Effective mass along ∇x from the ground state's density, in a simple cubic lattice with space group P2₁3

In the infinite continuum, H = −∇² + (∇²√ρ)/√ρ has ground state √ρ, where

ρ = 1 − 0.15 C₁ − 0.7 C₂
C₁ = sin(x + y) + sin(x − y) + cyclic
C₂ = sin x sin y sin z

For small k along ∇x the lowest band is φ|k|². Bound φ = m/m*, which is also a mean-field condensate's superfluid fraction at this density. “+ cyclic” adds the two images, under x → y → z → x, of all the terms before it in its sum.

Bounds are rounded outwards (lower ones down, upper ones up). Percentages come from the printed numbers.

For periodic u, the state √ρ exp(iκ(x + u)) has energy κ²J, where J = ⟨ρ|∇(x + u)|²⟩ is a mean over the cell. The best u is exact to order κ², so φ = min J. Subdividing the cell proves 0.12 ≤ ρ ≤ 1.88, so φ ≥ 0.12. By Cauchy–Schwarz, any conserved current also gives a lower bound. A uniform one gives φ ≥ 1/⟨1/ρ⟩ ≥ 0.82, and straight streamlines (Leggett) the mean of each line's harmonic mean, φ ≥ 0.87. At fixed x, ρ averages to 1, so no u(x) improves on φ ≤ 1.

Any u has a residual r = ∇·ρ∇(x + u), and correcting it would lower J by exactly ⟨r (−∇·ρ∇)⁻¹ r⟩. Replacing ρ there by its extremes puts the minimum between J − R/0.12 and J − R/1.88, where R = ⟨r (−∇²)⁻¹ r⟩. These 18 waves are needed, with −∇²f = tf:

wave | t | mean square
f₁ = cos x cos y | 2 | 1/4
f₂ = sin x sin z | 2 | 1/4
f₃ = cos x sin y sin z | 3 | 1/8
f₄ = sin y | 1 | 1/2
f₅ = cos y sin z | 2 | 1/4
f₆ = sin 2x | 4 | 1/2
f₇ = cos 2x sin y | 5 | 1/4
f₈ = cos x sin 2z | 5 | 1/4
f₉ = sin y cos 2z | 5 | 1/4
f₁₀ = cos 2x cos y sin z | 6 | 1/8
f₁₁ = cos x sin 2y cos z | 6 | 1/8
f₁₂ = sin x sin y sin 2z | 6 | 1/8
f₁₃ = sin 2x cos 2y | 8 | 1/4
f₁₄ = sin 2x cos 2z | 8 | 1/4
f₁₅ = sin 2x sin 2y sin z | 9 | 1/8
f₁₆ = cos 2x sin y cos 2z | 9 | 1/8
f₁₇ = cos x cos 2y sin 2z | 9 | 1/8
f₁₈ = sin 2x cos 2y cos 2z | 12 | 1/8

∇x·∇C₁ = 2 f₁ − 2 f₂ and ∇x·∇C₂ = f₃. So u = 0 has r = −0.3 f₁ + 0.3 f₂ − 0.7 f₃ and R = 0.3²×(1/4)/2 + 0.3²×(1/4)/2 + 0.7²×(1/8)/3 ≈ 0.04292, giving 0.642 ≤ φ ≤ 0.978, which gains nothing from below. Next vary u in f₁, f₂ and f₃.

−∇·(C₁∇f₁) = f₅ + f₆ + 3 f₁₀ + 3 f₁₁ + 2 f₁₃
−∇·(C₂∇f₁) = f₁₅
−∇·(C₁∇f₂) = f₅ + f₆ − 3 f₁₀ + 3 f₁₂ − 2 f₁₄
−∇·(C₂∇f₂) = −(1/2) f₇ − (1/2) f₉ + f₁₆
−∇·(C₁∇f₃) = (1/2) f₄ + (3/2) f₇ + (3/2) f₈ − (3/2) f₉ + (5/2) f₁₅ − (5/2) f₁₆ − (5/2) f₁₇
−∇·(C₂∇f₃) = (1/4) f₆ − (1/2) f₁₃ − (1/2) f₁₄ + (3/4) f₁₈

With coefficients c₁, c₂ and c₃, J = 1 + 0.15 c₁ − 0.15 c₂ + 0.175 c₃ + 0.5 c₁² + 0.5 c₂² + 0.375 c₃². Near its minimum, u = −0.15 f₁ + 0.15 f₂ − 0.23 f₃ has J ≈ 0.9571 and
r = −0.01 f₃ − 0.01725 f₄ − 0.04025 f₆ − 0.10425 f₇ − 0.05175 f₈ − 0.00075 f₉ − 0.135 f₁₀ − 0.0675 f₁₁ + 0.0675 f₁₂ + 0.0355 f₁₃ + 0.0355 f₁₄ − 0.19125 f₁₅ + 0.19125 f₁₆ + 0.08625 f₁₇ − 0.12075 f₁₈.
Then R ≈ 0.00295 (its largest parts being 18% from f₇, 17% from f₁₅ and 17% from f₁₆), so 0.932 ≤ φ ≤ 0.956. The best u has the symmetry of ∇x·∇ρ, and all such waves up to a cutoff give:

symmetrized waves in u | J ≤ | φ ≥ | φ ≤ | width/(1 − φ) | time
7 with t ≤ 3 | 0.957 | 0.932 | 0.956 | 51% | 1 ms
20 with t ≤ 6 | 0.956 | 0.942 | 0.955 | 28% | 4 ms
45 with t ≤ 12 | 0.9537 | 0.9516 | 0.9536 | 4.3% | 1 ms
109 with t ≤ 21 | 0.95338 | 0.95290 | 0.95335 | 0.96% | 11 ms
255 with t ≤ 38 | 0.953294 | 0.953255 | 0.953291 | 0.077% | 20 ms
484 with t ≤ 59 | 0.9532856 | 0.9532804 | 0.9532853 | 0.010% | 59 ms

So 1.0490039 ≤ m*/m ≤ 1.0490093. Second order in ρ − 1 gives 1 − 0.04292, which is provably too high, by about 8.1% of 1 − φ.

Changing the modulation gives:

ρ | second order | certified φ
1 − 0.075 C₁ − 0.35 C₂ | 0.9893 | [0.9890, 0.9891]
1 − 0.7 C₂ | 0.9796 | [0.9786, 0.9787]
1 − 0.15 C₁ | 0.9775 | [0.9767, 0.9768]